The order of the low levels of He₄H⁷⁺ (line, R = 1.25 bohr)

Two electrons move in the continuum around fixed nuclei: He(1), He(2), H, He(3) and He(4) lie on a line in that order, with spacing R, where R = 1.25. In atomic units Ĥ = h₁ + h₂ + 1/r₁₂, with h = −∇²/2 − 2/r_He(1) − 2/r_He(2) − 1/r_H − 2/r_He(3) − 2/r_He(4). Energies omit the nuclear repulsion, 2·2/1.25 + 2·4/1.25 + 2·2/2.5 + 4/2.5 + 2·4/3.75 + 4/5 ≈ 15.733. The point group is D∞h, of whose rotations about the z axis only multiples of 45° are used to sort the states. Levels are numbered 1¹Σg⁺, 2¹Σg⁺, … in each sector. How much of their order can be proved?

Bounds are rounded outwards (lower ones down, upper ones up). Gaps come from the printed numbers.

The states of h below −1.97 are counted by the eigenvalues above 1 of its Birman–Schwinger kernel. Expanding that in 1925 Sturmians, with a bound on the rest, shows that eigenvalue number 24 is at most 0.996, so there are only 23: 5×σg + 4×σu + 3×πu + 2×πg + δg + δu. Gaussian orbitals |i⟩ approximate those, and 2×σu + σg + πg + πu more allow for correlation. Bounds on their residuals prove h ≥ Σ eᵢ|i⟩⟨i| − 1.97(1 − P), where P projects on all 30. These are the main ones used below, with their radius about the centre of charge, their mean inverse distance from each kind of centre (which shows where they sit) and their e:

orbital | √⟨r²⟩ | ⟨1/r_He(1)⟩ | ⟨1/r_He(2)⟩ | ⟨1/r_H⟩ | e
1σg | 1.55 | 0.60 | 1.14 | 0.87 | −5.909
1σu | 1.74 | 0.69 | 1.16 | 0.68 | −5.758
2σg | 2.08 | 0.91 | 0.64 | 0.88 | −4.764
2σu | 2.32 | 1.03 | 0.75 | 0.56 | −4.413
3σg | 1.9 | 0.65 | 0.92 | 1.03 | −3.602
1πu | 1.8 | 0.41 | 0.61 | 0.70 | −3.489

Without repulsion a configuration has its bare energy, the sum of its e. A state with an electron outside P is only known to lie above −5.909 − 1.97 = −7.879, a ceiling on every bound from these orbitals. Bazley's projection restores part of the repulsion: by Cauchy–Schwarz, 1/r₁₂ is at least the operator that is (Q r₁₂ Q)⁻¹ on a set Q of configurations and 0 elsewhere, so that replacement lowers every level. Here Q holds all 900 products, and the true Ĥ in the same space gives upper bounds (44 s). Each gap is relative to the level's distance below the one-electron ion at −5.901.

level | leading configuration (uncertified) | its bare energy | lower | upper | gap
1¹Σg⁺ | (1σg)² 66% | −5.909 − 5.909 = −11.818 | −11.327 | −11.306 | 0.39%
1³Σu⁺ | 1σg 1σu 99% | −5.909 − 5.758 = −11.667 | −11.304 | −11.284 | 0.37%
1¹Σu⁺ | 1σg 1σu 89% | −5.909 − 5.758 = −11.667 | −10.676 | −10.588 | 1.9%
2¹Σg⁺ | (1σu)² 60% | −5.758 − 5.758 = −11.516 | −10.632 | −10.540 | 2.0%
1³Σg⁺ | 1σg 2σg 90% | −5.909 − 4.764 = −10.673 | −10.234 | −10.214 | 0.46%
3¹Σg⁺ | 1σg 2σg 74% | −5.909 − 4.764 = −10.673 | −10.106 | −10.064 | 1.0%
2³Σu⁺ | 1σu 2σg 76% | −5.758 − 4.764 = −10.522 | −10.093 | −10.072 | 0.50%
2¹Σu⁺ | 1σu 2σg 59% | −5.758 − 4.764 = −10.522 | −10.071 | −10.032 | 0.94%
3³Σu⁺ | 1σg 2σu 77% | −5.909 − 4.413 = −10.322 | −9.778 | −9.741 | 0.96%
2³Σg⁺ | 1σu 2σu 88% | −5.758 − 4.413 = −10.171 | −9.659 | −9.619 | 1.1%
3¹Σu⁺ | 1σg 2σu 56% | −5.909 − 4.413 = −10.322 | −9.504 | −9.390 | 3.3%
4¹Σg⁺ | 1σu 2σu 63% | −5.758 − 4.413 = −10.171 | −9.454 | −9.352 | 3.0%
5¹Σg⁺ | (2σg)² 68% | −4.764 − 4.764 = −9.528 | −9.057 | −9.014 | 1.4%
3³Σg⁺ | 1σg 3σg 96% | −5.909 − 3.602 = −9.511 | −8.956 | −8.902 | 1.8%
1³Πu | 1σg 1πu 91% | −5.909 − 3.489 = −9.398 | −8.931 | −8.912 | 0.63%
1¹Πu | 1σg 1πu 85% | −5.909 − 3.489 = −9.398 | −8.894 | −8.867 | 0.91%
4³Σu⁺ | 2σg 2σu 96% | −4.764 − 4.413 = −9.177 | −8.848 | −8.824 | 0.82%
5³Σu⁺ | 1σu 3σg 95% | −5.758 − 3.602 = −9.360 | −8.831 | −8.780 | 1.8%
1¹Πg | 1σu 1πu 70% | −5.758 − 3.489 = −9.247 | −8.827 | −8.811 | 0.55%
1³Πg | 1σu 1πu 76% | −5.758 − 3.489 = −9.247 | −8.817 | −8.801 | 0.55%

The same calculation puts every other level at −8.748 or above, so exactly 8·1 + 2·2 + 8·3 + 2·6 = 48 states lie lower, counting each level's spin and spatial degeneracy. The proved order is 1¹Σg⁺ < 1³Σu⁺ < {1¹Σu⁺, 2¹Σg⁺} < 1³Σg⁺ < {3¹Σg⁺, 2³Σu⁺, 2¹Σu⁺} < 3³Σu⁺ < 2³Σg⁺ < {3¹Σu⁺, 4¹Σg⁺} < 5¹Σg⁺ < {3³Σg⁺, 1³Πu} < 1¹Πu < {4³Σu⁺, 5³Σu⁺, 1¹Πg, 1³Πg}, with chains of overlapping enclosures in braces. Within braces, 2³Σu⁺ lies below 2¹Σu⁺; 4³Σu⁺ lies below 1³Πg. Repulsion puts 2³Σg⁺ below 3¹Σu⁺, although 1σu 2σu starts 0.151 above 1σg 2σu.

Separate Temple–Lehmann bounds with correlated Gaussians narrow 1¹Σg⁺ to [−11.307355, −11.307190], 1³Σu⁺ to [−11.2852783, −11.2852291], 1¹Σu⁺ to [−10.598515, −10.598124], 2³Σu⁺ to [−10.07295, −10.07275] and 3³Σu⁺ to [−9.74433, −9.74398].

Where one configuration makes up at least half of both a triplet and a singlet of the same symmetry, the best of these enclosures test Hund's rule. The means are those of the pure configuration in each spin:

configuration | levels | ⟨r₁₂⟩ | ⟨1/r₁₂⟩ | singlet − triplet | lower level
1σg 1σu | 1³Σu⁺, 1¹Σu⁺ | 2.93, 1.13 | 0.377, 1.21 | [0.6867141, 0.6871543] | triplet
1σg 2σg | 1³Σg⁺, 3¹Σg⁺ | 2.40, 2.15 | 0.511, 0.768 | [0.108, 0.170] | triplet
1σu 2σg | 2³Σu⁺, 2¹Σu⁺ | 2.62, 2.10 | 0.520, 0.747 | [0.00175, 0.04095] | triplet
1σg 2σu | 3³Σu⁺, 3¹Σu⁺ | 2.52, 2.38 | 0.517, 0.745 | [0.23998, 0.35433] | triplet
1σu 2σu | 2³Σg⁺, 4¹Σg⁺ | 2.63, 2.39 | 0.507, 0.802 | [0.165, 0.307] | triplet
1σg 1πu | 1³Πu, 1¹Πu | 2.25, 2.08 | 0.534, 0.633 | [0.018, 0.064] | triplet
1σu 1πu | 1³Πg, 1¹Πg | 2.31, 2.27 | 0.523, 0.584 | [−0.026, 0.006] | undecided